The order of the levels of a Coulomb-plus-logarithmic potential for bottom–charm mesons

In the continuum in three dimensions, H = −0.4∇² + V(r), in GeV and GeV⁻¹, for a reduced mass of 1.25, with V(r) = −0.3/r + 0.6 ln r. A level's label starts with its number of radial nodes plus one. In what order do the lowest levels come, and how short a proof does each step have?

Bounds are rounded outwards (lower ones down, upper ones up), and each staircase's heights away from the curve that it bounds, sometimes with an extra margin. Gaps between levels come from the printed numbers.

At a fixed energy ε, w = √r times the radial function obeys w″ = Qw in the variable ln r, with Q = (ℓ + ½)² + 2.5r²(V − ε). By Sturm's theorem its zeros count the sector's levels below ε, and raising Q can only remove zeros. So a staircase above Q can prove that one level is below ε, and a staircase below Q that the next is above. The table lists consecutive levels from a validated integration, with the running number of states, not counting spin. It then gives the uncertified kinetic energy, the gap to the next level, between the middles of their intervals and relative to the lower one's kinetic energy, a separating ε, and the fewest steps found for the two staircases, with at most 60 each and round radii.

level | E between | states | ⟨T⟩ | gap | ε | steps
1s | 0.2204 and 0.2205 | 1 | 0.459 | 110% | 0.6 | 5 + 3
1p | 0.7275 and 0.7276 | 4 | 0.372 | 33% | 0.79 | 11 + 18
2s | 0.8495 and 0.8496 | 5 | 0.373 | 40% | 0.95 | 13 + 6
1d | 0.9973 and 0.9974 | 10 | 0.346 | 24% | 1.04 | 11 + 17
2p | 1.0804 and 1.0805 | 13 | 0.346 | 23% | 1.12 | 22 + 31
3s | 1.1603 and 1.1604 | 14 | 0.348 | 6.4% | – | none found
1f | 1.1825 and 1.1826 | 21 | 0.334 | 19% | 1.21 | 13 + 15
2d | 1.2450 and 1.2451 | 26 | 0.334 | 19% | 1.28 | 18 + 32
3p | 1.3068 and 1.3069 | 29 | 0.334 | – | – | –

Two of these pairs of staircases are written out below. On a step of height ±k², let a be k times its length in ln r. Then y = w′/w becomes k(y + k tanh a)/(k + y tanh a) for +k², and k(y − k tan a)/(k + y tan a) for −k². A finite first step starts w at y = k, and the last step adds a zero if it's entered with y < −k. A wall is an infinitely high step, which starts w at zero or ends the count. Each row gives the radius where a step ends, its height (proved in interval arithmetic), a, the new y and the zeros so far. The proof itself uses unrounded a and y.

For 1d < 1.04, Q = 6.25 − 0.75r − 2.6r² + 1.5r² ln r, and a staircase above Q must give at least one zero:
r | height | a | y | zeros
1.25 | 6.26 | – | 2.502 | 0
1.75 | 1.78 | 0.4489 | 1.712 | 0
2.15 | −0.45 | 0.1381 | 1.195 | 0
2.55 | −2.07 | 0.2455 | 0.6908 | 0
3 | −3.43 | 0.3010 | 0.1038 | 0
4.3 | −4.56 | 0.7688 | −1.874 | 0
4.9 | −2.61 | 0.2110 | −2.953 | 0
5.6 | 1.56 | 0.1668 | −4.509 | 0
6.6 | 11.35 | 0.5535 | −8.613 | 0
9.2 | 61.04 | 2.595 | 9.831 | 1
∞ | wall | – | – | 1

For 2p > 1.04, Q = 2.25 − 0.75r − 2.6r² + 1.5r² ln r, and a staircase below Q must give at most one zero:
r | height | a | y | zeros
0.43 | 1.21 | – | 1.100 | 0
0.63 | 0.47 | 0.2618 | 0.9041 | 0
0.79 | −0.19 | 0.09865 | 0.7143 | 0
0.95 | −0.88 | 0.1730 | 0.4858 | 0
1.1 | −1.55 | 0.1825 | 0.2388 | 0
1.25 | −2.23 | 0.1909 | −0.04832 | 0
1.4 | −2.91 | 0.1933 | −0.3844 | 0
1.6 | −3.81 | 0.2606 | −0.9552 | 0
1.85 | −4.88 | 0.3207 | −1.972 | 0
2.2 | −6.26 | 0.4335 | −4.929 | 0
4.6 | −9.26 | 2.245 | −0.3689 | 1
5.1 | −7.78 | 0.2878 | −1.243 | 1
5.6 | −5.64 | 0.2221 | −2.018 | 1
6.2 | −2.45 | 0.1593 | −2.863 | 1
7 | 2.85 | 0.2049 | −3.836 | 1
8.3 | 12.62 | 0.6051 | −4.603 | 1
∞ | 35.59 | – | k ≈ 5.966 | 1

For 1f < 1.21, Q = 12.25 − 0.75r − 3.025r² + 1.5r² ln r, and a staircase above Q must give at least one zero:
r | height | a | y | zeros
1.75 | 12.26 | – | 3.501 | 0
2.35 | 4.25 | 0.6077 | 2.404 | 0
2.85 | 0.86 | 0.1789 | 1.761 | 0
3.3 | −1.69 | 0.1906 | 1.197 | 0
3.7 | −3.66 | 0.2189 | 0.6772 | 0
4.2 | −5.07 | 0.2854 | 0.01518 | 0
5.4 | −6.24 | 0.6278 | −1.790 | 0
6 | −4.39 | 0.2208 | −2.796 | 0
6.6 | −1.16 | 0.1027 | −3.968 | 0
7.3 | 4.48 | 0.2134 | −5.814 | 0
8.3 | 16.32 | 0.5186 | −12.38 | 0
11 | 73.2 | 2.410 | 9.346 | 1
∞ | wall | – | – | 1

For 2d > 1.21, Q = 6.25 − 0.75r − 3.025r² + 1.5r² ln r, and a staircase below Q must give at most one zero:
r | height | a | y | zeros
1.05 | 2.2 | – | 1.483 | 0
1.35 | 0.5 | 0.1777 | 1.174 | 0
1.6 | −0.9 | 0.1612 | 0.8492 | 0
1.8 | −2.1 | 0.1707 | 0.5444 | 0
2 | −3.2 | 0.1885 | 0.1921 | 0
2.25 | −4.6 | 0.2526 | −0.3534 | 0
2.5 | −6 | 0.2581 | −1.040 | 0
2.85 | −7.7 | 0.3636 | −2.444 | 0
3.3 | −9.7 | 0.4566 | −6.466 | 0
6 | −12.9 | 2.147 | −0.2496 | 1
6.7 | −10.4 | 0.3559 | −1.491 | 1
7.4 | −6.5 | 0.2534 | −2.535 | 1
8.3 | −0.6 | 0.08890 | −3.677 | 1
9.7 | 10.3 | 0.5002 | −4.663 | 1
∞ | 35 | – | k ≈ 5.916 | 1